One electron in Li₂He₃¹¹⁺, with neighbouring nuclei 0.8 bohr apart

Nuclei of charges 3, 3, 2, 2 and 2 are fixed at the two apices and then the waist of a triangular bipyramid with all edges 0.8 bohr. In atomic units and in the continuum, an electron has h = −∇²/2 − Σ Zₖ/rₖ. Bound its lowest level E.

Final and intermediate bounds are rounded outwards (lower ones down, upper ones up), with their coefficients and those of P rounded in the safe direction and distances between nuclei down. Gaps come from the printed bounds.

1. The united atom. With kinetic shares 1/4, 1/4, 1/6, 1/6, 1/6, h is an average of atoms of charge 12, so E ≥ −12²/2 = −72.

2. One function on each nucleus. With K = (κ² − ∇²)/2, each 1/rₖ is K/κ on e^(−κrₖ) and at most K/(2κ) on its K-orthogonal complement (Coulomb Sturmians). In K's inner product their normalized overlap is S = (1 + κd)e^(−κd) at distance d. So h's nth level is at least −κ²/2 if Σ Zₖ + λₙ ≤ 2κ, where λₙ is the nth largest eigenvalue of SₖₗZₗ.
At κ = 7.51, S is at most 0.0173 (d = 0.8) and 0.0006 (d = 0.8√(8/3)), and λ₁ is at most the largest row sum with the weights 1, 1, 0.11, 0.11, 0.11:
nuclei 1 and 2: 3 + 0.66·0.0173 + 3·0.0006 ≤ 3.014
nuclei 3, 4 and 5: 2 + (6.44·0.0173)/0.11 ≤ 3.013
As 12 + 3.014 ≤ 2·7.51, E ≥ −7.51²/2 ≥ −28.21.

3. Sharing between pairs of nuclei. Take a charge 3 from each end of 1–2 and a charge 1 from each end of 3–4, 3–5, 4–5, and share the kinetic energy in proportion to charge. That makes h an average of diatomics h′ with charges 6 and 6. Rounding a length down only lowers the lowest level of h′ (Lieb and Simon). Let R be a diatomic's length, and r₁ and r₂ the distances to its ends. Put ξ = (r₁ + r₂)/R, η = (r₂ − r₁)/R, x = η² and ψ = (ξ + c)^σ·e^(−pξ)P(x), with σ = 12R/(2p) − 1. Then h′ψ/ψ + 2p²/R² = (GP/P − f)/(2r₁r₂), where y = 1/(ξ + c),
f = σ[2pc + σ + 1 − 2(p(c² − 1) + cσ)y + (σ − 1)(c² − 1)y²] and GP = (1 − x)(p²P − 2P′ − 4xP″) + 4xP′.
By Barta's inequality, P > 0 and GP ≥ P·max f prove that h′ is at least −2p²/R². P comes from the power series, and a polynomial is nonnegative on [0, 1] if its coefficients' running sums are.
R = 1.30, p = 4.41: σ = 15.6/8.82 − 1 ≈ 0.76871, and c = 0.9 gives f ≤ 7.462 + 0.225y + 0.034y² ≤ 7.590 for 0 < y ≤ 1/1.9. P = 1 + 5.92x + 7.19x² + 3.79x³ + 1.15x⁴ has GP − 7.590P = 0.0181 − 0.008148x + 0.226987x² − 0.10964x³ + 22.728516x⁴ − 22.365315x⁵, with running sums 0.0181, 0.009952, 0.236939, 0.127299, 22.855815, 0.4905. So h′ ≥ −2·4.41²/1.30² ≥ −23.02.
R = 0.8, p = 2.93: σ = 9.6/5.86 − 1 ≈ 0.63823, and c = 0.9 gives f ≤ 4.412 − 0.022y + 0.044y² ≤ 4.413 for 0 < y ≤ 1/1.9. P = 1 + 2.08x + 1.04x² + 0.24x³ has GP − 4.413P = 0.0119 + 0.092652x + 0.082184x² + 2.15296x³ − 2.060376x⁴, with running sums 0.0119, 0.104552, 0.186736, 2.339696, 0.27932. So h′ ≥ −2·2.93²/0.8² ≥ −26.83.
Hence E ≥ −(1/2)·23.02 − (1/2)·26.83 ≥ −24.93.

4. A ball around each nucleus. For any vector field F, −∇² ≥ div F − F². Take F outward, of size Z(1 − x²) with x = r/a, in disjoint balls of radius a, and zero outside. In a ball that leaves the potential −W, with W ≤ Z²(1 − x²)²/2 + 2Zx/a + Σ Zₖ/(dₖ − ax), summed over the other nuclei at distances dₖ. That sum is convex, so it lies below its chord. The resulting quartic is convex for x ≥ 0.6, and below that x² − x⁴/2 ≥ 0.82x². Outside the balls the attraction is harmonic, so it peaks on a surface, where it's below W. Hence E ≥ −max W.
Nuclei 1 and 2, a = 0.44: the chord runs from 6/0.8 + 3/1.306 ≤ 9.798 to 6/0.36 + 3/0.866 ≤ 20.14, so
W ≤ 14.298 + 23.98x − 9x² + 9x⁴/2 ≤ max(14.298 + 0.6·23.98 − 0.36·7.38, 33.778) ≤ 33.78.
Nuclei 3, 4 and 5, a = 0.36: the chord runs from 10/0.8 = 12.5 to 10/0.44 ≤ 22.73, so
W ≤ 14.5 + 21.35x − 4x² + 2x⁴ ≤ max(14.5 + 0.6·21.35 − 0.36·3.28, 33.85) = 33.85.
So E ≥ −33.85.

5. A trial state. Put (3 + 3s + s²)e^(−s) at the centre of charge, with s = 5r. Its kinetic energy is (3/22)·5², and its potential is 5·v(s), with v = 1/s − (1/s + 148/99 + 98s/99 + 4s²/11 + 2s³/27 + 2s⁴/297)e^(−2s).
Charge 6 at distance 0.8√(1/3): s ≤ 2.3095 and v ≥ 0.36141.
Charge 6 at distance 0.8√(2/3): s ≤ 3.2660 and v ≥ 0.28833.
So E ≤ (3/22)·5² − 5·(6·0.36141 + 6·0.28833) ≤ −16.08.

Result: −24.93 ≤ E ≤ −16.08. Relative to the trial state's total binding, 16.08, the gaps are 348% (united atom), 75.4% (Sturmians), 55.0% (pairs of nuclei) and 111% (balls). A Gaussian basis gives −16.72 (uncertified), 8.21 above the lower bound and 0.64 below the upper. The nuclei repel by 48/0.8 + 9/(0.8√(8/3)) ≥ 66.88, so the total is at least 41.95, above the −9/2 of separated nuclei.

Second case. Nuclei of charges 3, 3, 2, 2 and 2 are fixed at the two apices and then the waist of a triangular bipyramid with all edges 2 bohr.

1. The united atom. As in the last case.

2. A ball around each nucleus.
Nuclei 1 and 2, a = 1.1: the chord runs from 6/2 + 3/3.265 ≤ 3.919 to 6/0.9 + 3/2.165 ≤ 8.053, so
W ≤ 8.419 + 9.589x − 9x² + 9x⁴/2 ≤ max(8.419 + 0.6·9.589 − 0.36·7.38, 13.508) = 13.508.
Nuclei 3, 4 and 5, a = 0.9: the chord runs from 10/2 = 5 to 10/1.1 ≤ 9.091, so
W ≤ 7 + 8.536x − 4x² + 2x⁴ ≤ max(7 + 0.6·8.536 − 0.36·3.28, 13.536) = 13.536.
So E ≥ −13.536.

3. A trial state. Put e^(−s) at nucleus 1, with s = 3r. Its kinetic energy is (1/2)·3², and its potential is 3·v(s), with v = 1/s − (1/s + 1)e^(−2s).
Charge 3 at the centre: v = 1.
Charge 6 at distance 2: s = 6 and v ≥ 0.16665.
Charge 3 at distance 2√(8/3): s ≤ 9.7980 and v ≥ 0.10206.
So E ≤ (1/2)·3² − 3·(3 + 6·0.16665 + 3·0.10206) ≤ −8.418.

Result: −13.536 ≤ E ≤ −8.418. Relative to the trial state's total binding, 8.418, the gaps are 755% (united atom) and 60.8% (balls). The nuclei repel by 48/2 + 9/(2√(8/3)) ≥ 26.755, so the total is at least 13.219, above the −9/2 of separated nuclei.

Third case. Nuclei of charges 3, 3, 2, 2 and 2 are fixed at the two apices and then the waist of a triangular bipyramid with all edges 3 bohr.

1. The united atom. As in the last case.

2. A ball around each nucleus.
Nuclei 1 and 2, a = 1.65: the chord runs from 6/3 + 3/4.898 ≤ 2.613 to 6/1.35 + 3/3.248 ≤ 5.369, so
W ≤ 7.113 + 6.393x − 9x² + 9x⁴/2 ≤ max(7.113 + 6.393²/(4·7.38), 9.006) = 9.006.
Nuclei 3, 4 and 5, a = 1.35: the chord runs from 10/3 ≤ 3.334 to 10/1.65 ≤ 6.061, so
W ≤ 5.334 + 5.690x − 4x² + 2x⁴ ≤ max(5.334 + 0.6·5.690 − 0.36·3.28, 9.024) = 9.024.
So E ≥ −9.024.

3. A trial state. Put e^(−s) at nucleus 1, with s = 3r. Its kinetic energy is (1/2)·3², and its potential is 3·v(s), with v = 1/s − (1/s + 1)e^(−2s).
Charge 3 at the centre: v = 1.
Charge 6 at distance 3: s = 9 and v ≥ 0.11111.
Charge 3 at distance 3√(8/3): s ≤ 14.697 and v ≥ 0.068041.
So E ≤ (1/2)·3² − 3·(3 + 6·0.11111 + 3·0.068041) ≤ −7.112.

Result: −9.024 ≤ E ≤ −7.112. Relative to the trial state's total binding, 7.112, the gaps are 912% (united atom) and 26.9% (balls). The nuclei repel by 48/3 + 9/(3√(8/3)) ≥ 17.837, so the total is at least 8.813, above the −9/2 of separated nuclei.